Bazley against Temple for (τ⁻, p̄, ¹¹B)

With rounded mass ratios and Coulomb forces alone, (τ⁻, p̄, ¹¹B) has masses 15/8, 1 and 11 and charges −1, −1 and 5. In the 3D continuum (ħ = 1),
H = 4p₁²/15 + p₂²/2 + p₃²/22 + 1/r₁₂ − 5/r₁₃ − 5/r₂₃.
E is the bottom of the spectrum at zero total momentum.

Final and intermediate bounds are rounded outwards (lower ones down, upper ones up), with the masses around a fixed centre rounded up. Gaps come from the printed bounds.

1. Bazley's projection. Since p₃² = (p₁ + p₂)² = 0.4p₁² − 2p₂²/3 + (5/3)(0.6p₁ + p₂)², the kinetic energy is at least that of masses 1.76 and 1.07 around a fixed centre. Without 1/r₁₂ the ground state is exp(−8.8r₁₃ − 5.35r₂₃), at −22 − 107/8 = −283/8, and the next level is 321/32 higher. That alone gives E ≥ −35.375. The bare ground state has ⟨r₁₂⟩ = 3/17.6 + 3/10.7 − (3·8.8² + 7·8.8·5.35 + 3·5.35²)/(2·14.15³) ≤ 0.3366, so by Cauchy–Schwarz 1/r₁₂ is at least 1/0.3366 times its projector. That lifts this one state and leaves the next level where it is.
E ≥ −283/8 + min(1/0.3366, 321/32) ≥ −32.405. It also shows that H's second level is at least −25.344.

2. Unscreened exponents. For ψ = exp(−8.01r₁₃ − 4.58r₂₃),
Hψ/ψ = −34614141/1100000 + 1/(5500r₁₃) − 1/(275r₂₃) + 1/r₁₂ − (183429/55000)·cos θ, with θ the angle at 3.
1/r₁₃ has mean and standard deviation 8.01, and 1/r₂₃ has 4.58; cos θ has mean 0 and variance 1/3. These are independent. Particle 2's cloud has the potential 1/r − (4.58 + 1/r)e^(−9.16r), and ⟨1/r₁₂²⟩ = ∫k dk/((1 + k²/256.6404)(1 + k²/83.9056))².
⟨1/r₁₂⟩ = 8.01·4.58·(8.01² + 3·8.01·4.58 + 4.58²)/12.59³ ≈ 3.588286
⟨1/r₁₂²⟩ = 2·36.6858²·85.1365/43.1837² − 8·36.6858⁴·ln(8.01/4.58)/43.1837³ ≈ 22.30216, so Var(1/r₁₂) ≈ 9.4264
⟨1/(r₁₂r₁₃)⟩ = 8.01²·4.58·17.17/12.59² ≈ 31.83093, so their covariance is about 3.0888
⟨1/(r₁₂r₂₃)⟩ = 4.58²·8.01·20.6/12.59² ≈ 21.83631, so their covariance is about 5.4020
⟨cos θ/r₁₂⟩ = 36.6858²/12.59³ ≈ 0.67440
H's mean is −34614141/1100000 + (1/5500)·8.01 − (1/275)·4.58 + 3.588286, between −27.895 and −27.894, so E ≤ −27.894. Its variance, about ((1/5500)·8.01)² + ((1/275)·4.58)² + (183429/55000)²/3 + 9.4264 + (1/2750)·3.0888 − (2/275)·5.4020 − (183429/27500)·0.67440, is at most 8.598.
Temple's inequality, mean − variance/(second level − mean), gives E ≥ −27.895 − 8.598/(27.894 − 25.344) ≥ −31.267.

3. Screened exponents. For ψ = exp(−7.8r₁₃ − 4r₂₃),
Hψ/ψ = −76221/2750 − 36/(275r₁₃) − 7/(11r₂₃) + 1/r₁₂ − (156/55)·cos θ.
1/r₁₃ has mean and standard deviation 7.8, and 1/r₂₃ has 4.
⟨1/r₁₂⟩ = 7.8·4·(7.8² + 3·7.8·4 + 4²)/11.8³ ≈ 3.236533
⟨1/r₁₂²⟩ = 2·31.2²·76.84/44.84² − 8·31.2⁴·ln(7.8/4)/44.84³ ≈ 18.25031, so Var(1/r₁₂) ≈ 7.7752
⟨1/(r₁₂r₁₃)⟩ = 7.8²·4·15.8/11.8² ≈ 27.61482, so their covariance is about 2.3699
⟨1/(r₁₂r₂₃)⟩ = 4²·7.8·19.6/11.8² ≈ 17.56737, so their covariance is about 4.6212
⟨cos θ/r₁₂⟩ = 31.2²/11.8³ ≈ 0.59247
H's mean is −76221/2750 − (36/275)·7.8 − (7/11)·4 + 3.236533, between −28.047 and −28.046, so E ≤ −28.046. Its variance, about ((36/275)·7.8)² + ((7/11)·4)² + (156/55)²/3 + 7.7752 − (72/275)·2.3699 − (14/11)·4.6212 − (312/55)·0.59247, is at most 8.116.
Temple's inequality gives E ≥ −28.047 − 8.116/(28.046 − 25.344) ≥ −31.051.

4. Retuned exponents, aimed at Temple's bound. For ψ = exp(−7.93r₁₃ − 4.3r₂₃),
Hψ/ψ = −98053447/3300000 − 821/(16500r₁₃) − 17/(55r₂₃) + 1/r₁₂ − (34099/11000)·cos θ.
1/r₁₃ has mean and standard deviation 7.93, and 1/r₂₃ has 4.3.
⟨1/r₁₂⟩ = 7.93·4.3·(7.93² + 3·7.93·4.3 + 4.3²)/12.23³ ≈ 3.423773
⟨1/r₁₂²⟩ = 2·34.099²·81.3749/44.3949² − 8·34.099⁴·ln(7.93/4.3)/44.3949³ ≈ 20.36000, so Var(1/r₁₂) ≈ 8.6378
⟨1/(r₁₂r₁₃)⟩ = 7.93²·4.3·16.53/12.23² ≈ 29.88373, so their covariance is about 2.7332
⟨1/(r₁₂r₂₃)⟩ = 4.3²·7.93·20.16/12.23² ≈ 19.76277, so their covariance is about 5.0405
⟨cos θ/r₁₂⟩ = 34.099²/12.23³ ≈ 0.63563
H's mean is −98053447/3300000 − (821/16500)·7.93 − (17/55)·4.3 + 3.423773, between −28.014 and −28.013, so E ≤ −28.013. Its variance, about ((821/16500)·7.93)² + ((17/55)·4.3)² + (34099/11000)²/3 + 8.6378 − (821/8250)·2.7332 − (34/55)·5.0405 − (34099/5500)·0.63563, is at most 6.435.
Temple's inequality gives E ≥ −28.014 − 6.435/(28.013 − 25.344) ≥ −30.426.

Result: −30.426 ≤ E ≤ −28.046. Relative to the trial state's total binding, 28.046, the gaps are 26.1% (no repulsion), 15.5% (Bazley), 11.5% (Temple, unscreened exponents), 10.7% (Temple, screened exponents) and 8.5% (Temple, retuned exponents). A large basis gives −28.097 (uncertified), 2.329 above the lower bound and 0.051 below the upper. By Eckart's inequality, the ground state's weight in exp(−7.8r₁₃ − 4r₂₃) is at least (28.046 − 25.344)/(30.426 − 25.344) ≥ 0.53.